The first heavy-hole miniband of a Ge/SiGe superlattice with two layers in 4 nm

At zero in-plane momentum, a heavy hole's envelope u(z) has H = −(d/dz) p (d/dz) + V, with p = (38.1/m) meV nm² for a relative mass m. These model layers repeat without end:

layer | material | d (nm) | V (meV) | m
1 | Si0.3Ge0.7 | 1.5 | 210 | 0.22
2 | Ge | 2.5 | 0 | 0.2

Enclose miniband 1 for all Bloch vectors, in meV.

All bounds are rounded outwards (lower ones down, upper ones up). Widths, gaps and percentages come from the printed bounds.

A free (Neumann) cut lets u jump, so it can only lower the levels. A hard (Dirichlet) one forces u = 0, and can only raise them. Neither leaves any dependence on the Bloch vector. Cutting all two interfaces leaves boxes with levels V + p(jπ/d)², from j = 0 if free and j = 1 if hard. Here p ≈ 173.2, 190.5 and pπ²/d² ≈ 760, 301. Rounded outwards, the free levels start 0, 210 and the hard ones 301, 970.

Each level is certified by a count. A layer's solution with end values u and w gives ⟨H − E⟩ = a(u² + w²) − 2buw, where q = √(|E − V|/p), a = pq cot qd and b = pq/sin qd (hyperbolic if E < V). Adding these forms gives an exact Schur complement, a cyclic matrix in which neighbouring interfaces couple by −b (the last by +b if u is antiperiodic). So the levels below E number Σ ⌊qd/π⌋, over layers with E > V, plus that matrix's negative pivots (Wittrick–Williams).

By Floquet theory the bottom of miniband 1 is the first periodic level. At E = 62.8, with p and q unrounded in the later columns:

layer | E − V | q | qd | a | b
1 | −147.2 | 0.9219 | 1.383 | 181.11 | 85.48
2 | 62.8 | 0.5742 | 1.435 | 14.90 | 110.39

From the interface before layer 1, the diagonal is 196.01, 196.01 and the corner entry −195.87. These rounded entries have pivots 196, 0.28, of the same signs as the exact ones, so the count is 0 + 0 = 0 and the bottom is above 62.8.

The top of miniband 1 is the first antiperiodic level. At E = 126.4:

layer | E − V | q | qd | a | b
1 | −83.6 | 0.6948 | 1.042 | 154.51 | 96.93
2 | 126.4 | 0.8146 | 2.036 | −77.97 | 173.66

From the interface before layer 1, the diagonal is 76.54, 76.54 and the corner entry 76.73. These rounded entries have pivots 76.5, −0.38, of the same signs as the exact ones, so the count is 0 + 1 = 1 and the top is below 126.4.

Bisecting on the same count gives the levels for each choice of cut:

cut at | bottom ≥ | top ≤ | excess over the last row's width | time
every interface | 0 | 301 | 374% | –
middle of layer 1 only | 62.85 | 126.35 | none to these digits | 36 ms on average
middle of layer 2 only | 62 | 250 | 196% | –
no cut | 62.85 | 126.35 | – | 18 ms

With no cut, the bottom is also at most 62.86 and the top at least 126.34, so the width lies in [63.48, 63.50]. Miniband 2 starts in [249.37, 249.38], so the gap above lies in [123.02, 123.04].